A moment hierarchy for spins 5/2 on a ring of 11 with second-neighbour bonds

All 11 sites have spin s = 5/2. H = Σ J Sᵢ·Sⱼ over 22 bonds:
J = 1 on the path 1–2–…–11, 1–3, 1–10, 1–11, 2–4, 2–11, 3–5, 4–6, 5–7, 6–8, 7–9, 8–10, 9–11
It has 3.6×10⁸ states and 22 site symmetries. Enclose its ground-state energy E₀.

Bounds are rounded outwards (lower ones down, upper ones up), and μ is rounded up. Gaps and percentages come from the printed bounds.

Luttinger–Tisza. The matrix J has det(x − J) = (x − 4)(x⁵ + 2x⁴ − 5x³ − 13x² − 7x − 1)². Its lowest eigenvalue is about −2.2036 (2-fold), so J + μ ⪰ 0 for μ = 2.204. Then H + ½Σ μSᵢ² is a sum of squares, and E₀ ≥ −½Σ μ s(s+1) = −½(11×2.204×8.75) ≥ −106.068. With s² instead, unentangled states have ⟨H⟩ ≥ −75.763.

Or split H into solvable pieces and their symmetry images, and add up the minima. S(A) sums the spins on the sites A:
  0.25 S₁·S(3,10) ≥ −0.25×(5/2)×(5 + 1) = −3.75 [11 images]
  0.25 S(1,2,3)² ≥ 0.25×(1/2)×(3/2) = 0.1875 [11 images]
Pairs in several pieces get their full J: 2×0.5 = 1 on 1–2; 0.5 + 2×0.25 = 1 on 1–3 (and pairs equivalent by symmetry). Subtract the squares' s(s+1) terms, 8.25×8.75 = 72.1875. So E₀ ≥ −11×3.75 + 11×0.1875 − 72.1875 = −111.375. Luttinger–Tisza's optimum would make 0.25 S₁·S(3,10) ≈ −4.20, below its minimum.

From above, couple spins of sizes a and b to c (a ⊗ b → c), step by step. In a coupled state Sᵢ acts as gᵢS(A) (projection theorem), with g = 1 at first. Joining A to B adds the energy K times the product S(A)·S(B), where K = Σ J gᵢgⱼ over the bonds between them:
  Align S(2,9) to 5: g = 1/2.
  Align S(3,10) to 5: g = 1/2.
  Align S(4,8) to 5: g = 1/2.
  S(2,9) with S₁₁, 5 ⊗ 5/2 → 5/2: product (8.75 − 30 − 8.75)/2 = −15, K = 2×1×(1/2) = 1, energy −15; g scales by (30 − 15)/8.75 = 12/7 and −5/7.
  S₁ with S(3,10), 5/2 ⊗ 5 → 5/2: product (8.75 − 8.75 − 30)/2 = −15, K = 2×1×(1/2) = 1, energy −15; g scales by (8.75 − 15)/8.75 = −5/7 and 12/7.
  S(4,8) with S₆, 5 ⊗ 5/2 → 5/2: product (8.75 − 30 − 8.75)/2 = −15, K = 2×1×(1/2) = 1, energy −15; g scales by (30 − 15)/8.75 = 12/7 and −5/7.
  S(2,9,11) with S(4,6,8), 5/2 ⊗ 5/2 → 2: product (6 − 8.75 − 8.75)/2 = −5.75, K = 2×1×(6/7)×(6/7) = 72/49, energy −414/49; g scales by 1/2 and 1/2.
  S(2,4,6,8,9,11) with S₅, 2 ⊗ 5/2 → 9/2: product (24.75 − 6 − 8.75)/2 = 5, K = 1×(3/7) + 1×(−5/14) = 1/14, energy 5/14; g scales by (6 + 5)/24.75 = 4/9 and 5/9.
  S(1,3,10) with S₇, 5/2 ⊗ 5/2 → 5: product (30 − 8.75 − 8.75)/2 = 6.25, K = 0, energy 0; g scales by 1/2 and 1/2.
  S(1,3,7,10) with S(2,4,5,6,8,9,11), 5 ⊗ 9/2 → 1/2: product (0.75 − 30 − 24.75)/2 = −27, K = 257/294, energy −2313/98.
So E₀ ≤ −3×15 − 414/49 + 5/14 − 2313/98 = −3758/49, with S = 1/2.

Matrix-product states of spin 1/2 keeping 10, 30, 100 and 300 multiplets (10 s) certify E₀ ≤ −83.613, −87.006, −87.603 and −87.632. From below, minimize ⟨H⟩ over moments that obey ⟨O†O⟩ ≥ 0 for O in a growing span of operators, and two commutator conditions that any ground state meets. Quadratics are Sᵢ·Sⱼ, Sᵢ×Sⱼ and the symmetric traceless tensors SᵢᵃSⱼᵇ (also with i = j). Gaps are relative to the best trial energy, −87.632:
  the identity and the 11 spins, which is Luttinger–Tisza with the best μ (5 moments, <0.1 s): E₀ ≥ −106.050, gap 21%
  + quadratics on the 22 bonds (55 moments, <0.1 s): E₀ ≥ −89.808, gap 2.5%
  + quadratics on 44 pairs within distance 2 (94 moments, 0.1 s): E₀ ≥ −89.367, gap 2.0%
  + quadratics on all 55 pairs (95 moments, 0.1 s): E₀ ≥ −89.287, gap 1.9%
  + ⟨[H, Sᵢ·Sⱼ×Sₖ]⟩ = 0 (95 moments, <0.1 s): E₀ ≥ −89.224, gap 1.8%
  + ⟨[O†, [H, O]]⟩ ≥ 0 (95 moments, 0.3 s): E₀ ≥ −88.973, gap 1.5%
  + Sᵢ(Sⱼ·Sₖ) and Sᵢ·Sⱼ×Sₖ on connected sites (650 moments, 0.9 s): E₀ ≥ −88.083, gap 0.51%
So −8.0076 ≤ E₀/11 ≤ −7.9665. Entanglement gains at least −75.763 + 87.632 = 11.869, and the enclosure's width, 0.451, is 3.8% of that.

The quadratics gain 16.763 in reaching −89.287. That bound falls to −90.434 (7% of the gain lost) without Sᵢ·Sⱼ, falls to −102.312 (78% of the gain lost) without Sᵢ×Sⱼ and falls to −89.302 (under 1% of the gain lost) without the tensors.

Uncertified mean ⟨Sᵢ·Sⱼ⟩ in the last relaxation (trial state in brackets):
  distance 1: −1.17 (−1.15) on 11 pairs like 1–2, −6.84 (−6.82) on 11 pairs like 1–3
  distance 2: 2.60 (2.58) on 11 pairs like 1–4, 4.83 (4.85) on 11 pairs like 1–5
  distance 3: −3.80 (−3.80) on 11 pairs like 1–6
The pieces' gap of 27% arises as the trial state's unrounded correlations give 0.25 S₁·S(3,10) ≈ −3.41 against −3.75 and 0.25 S(1,2,3)² ≈ 2.0 against 0.1875.

With ⟨H⟩ at most the trial energy, quadratics and commutators certify that in any ground state ⟨Sᵢ·Sⱼ⟩, averaged over the 11 pairs like 1–2, is in [−1.61, −0.97], out of [−8.75, 6.25]. Likewise S(S+1) ≤ 5.1, so the total spin is at most 3/2.